Nine particles with a nuclear force without exchange: the lowest level of each permutation symmetry

Nine particles of equal mass move in the three-dimensional continuum at zero total momentum, with H = Σpᵢ²/2m + Σv(rᵢⱼ) over 36 pairs and v(r) = 61 exp(−r²) − 60 exp(−(r/1.8)²). Units are MeV and fm, with ħ²/m = 41.47. Functions of their positions are sorted by Young diagrams, from the symmetric [9] to the antisymmetric [1,1,1,1,1,1,1,1,1]. Bound the bottom E of the spectrum for each diagram with at most four columns (as spin and isospin require of nucleons) and at most four rows. Which orderings follow?

Bounds are rounded outwards (lower ones down, upper ones up). Gaps come from the printed numbers.

Pairs. At zero total momentum H is the sum over pairs of ap² + v with a = 82.94/9 (Hall–Post), so an even pair is above that operator's lowest even level, and an odd pair above its lowest odd one (0 if there is none). These are at least −10.97 and −2.97. On average, even pairs outnumber odd ones by the diagram's content, Σ(column − row).
Stars. H is also half the sum, over each choice of a central particle, of the others moving independently around it in ap² + v with a = 41.47/8 (Lévy-Leblond). They must fill its levels as if each column of the diagram were one kind of fermion. Let Fₙ be the sum of the lowest n states; labels such as 1p count the levels within a partial wave. A column of length n then contributes [(9 − n)Fₙ + nFₙ₋₁]/2. The lowest states are at or above −14.19 (1s) and −8.53 (1p ×3).
diagram | content | even, odd pairs | pairs: E ≥
[4,4,1] | 6 | 21, 15 | −275.0
[4,3,2] | 3 | 19.5, 16.5 | −263.0
[4,3,1,1] | 1 | 18.5, 17.5 | −255.0
[4,2,2,1] | −1 | 17.5, 18.5 | −247.0
[3,3,3] | 0 | 18, 18 | −251.0
[3,3,2,1] | −3 | 16.5, 19.5 | −239.0
[3,2,2,2] | −6 | 15, 21 | −227.0
Stars beat pairs for none of these; for [3,2,2,2] they give 5 F₄ + 4 F₃ + 4 F₁ ≥ −380.7.

Upper bounds come from one determinant for each column, a product that has exactly that symmetry because the columns fill nested sets of oscillator orbitals, the lowest being exp(−r²/2s), filled in the order x, y, z, xx, xy, xz, yy, …. With Q quanta, their internal kinetic energy is 41.47(Q + 12)/2s, and their potential energy is a sum of Talmi integrals Iₖ, the means of v in the densities r²ᵏ exp(−r²/2s). The gap to the best lower bound is relative to the size of the lower bound.
diagram | Q | ⟨V⟩ | s | E ≤ | gap
[4,4,1] | 5 | (75/4)I₀ + 12I₁ + (21/4)I₂ | 1.16 | −200.4 | 27%
[4,3,2] | 5 | (35/2)I₀ + (29/2)I₁ + 4I₂ | 1.14 | −200.8 | 24%
[4,3,1,1] | 5 | (67/4)I₀ + 16I₁ + (13/4)I₂ | 1.13 | −201.1 | 21%
[4,2,2,1] | 5 | 16I₀ + (35/2)I₁ + (5/2)I₂ | 1.12 | −201.4 | 18%
[3,3,3] | 6 | 15I₀ + 15I₁ + 6I₂ | 1.16 | −163.9 | 35%
[3,3,2,1] | 6 | (55/4)I₀ + (35/2)I₁ + (19/4)I₂ | 1.14 | −164.3 | 31%
[3,2,2,2] | 6 | (51/4)I₀ + (39/2)I₁ + (15/4)I₂ | 1.13 | −164.7 | 27%

What follows. The bounds order 0 of the 21 pairs of diagrams.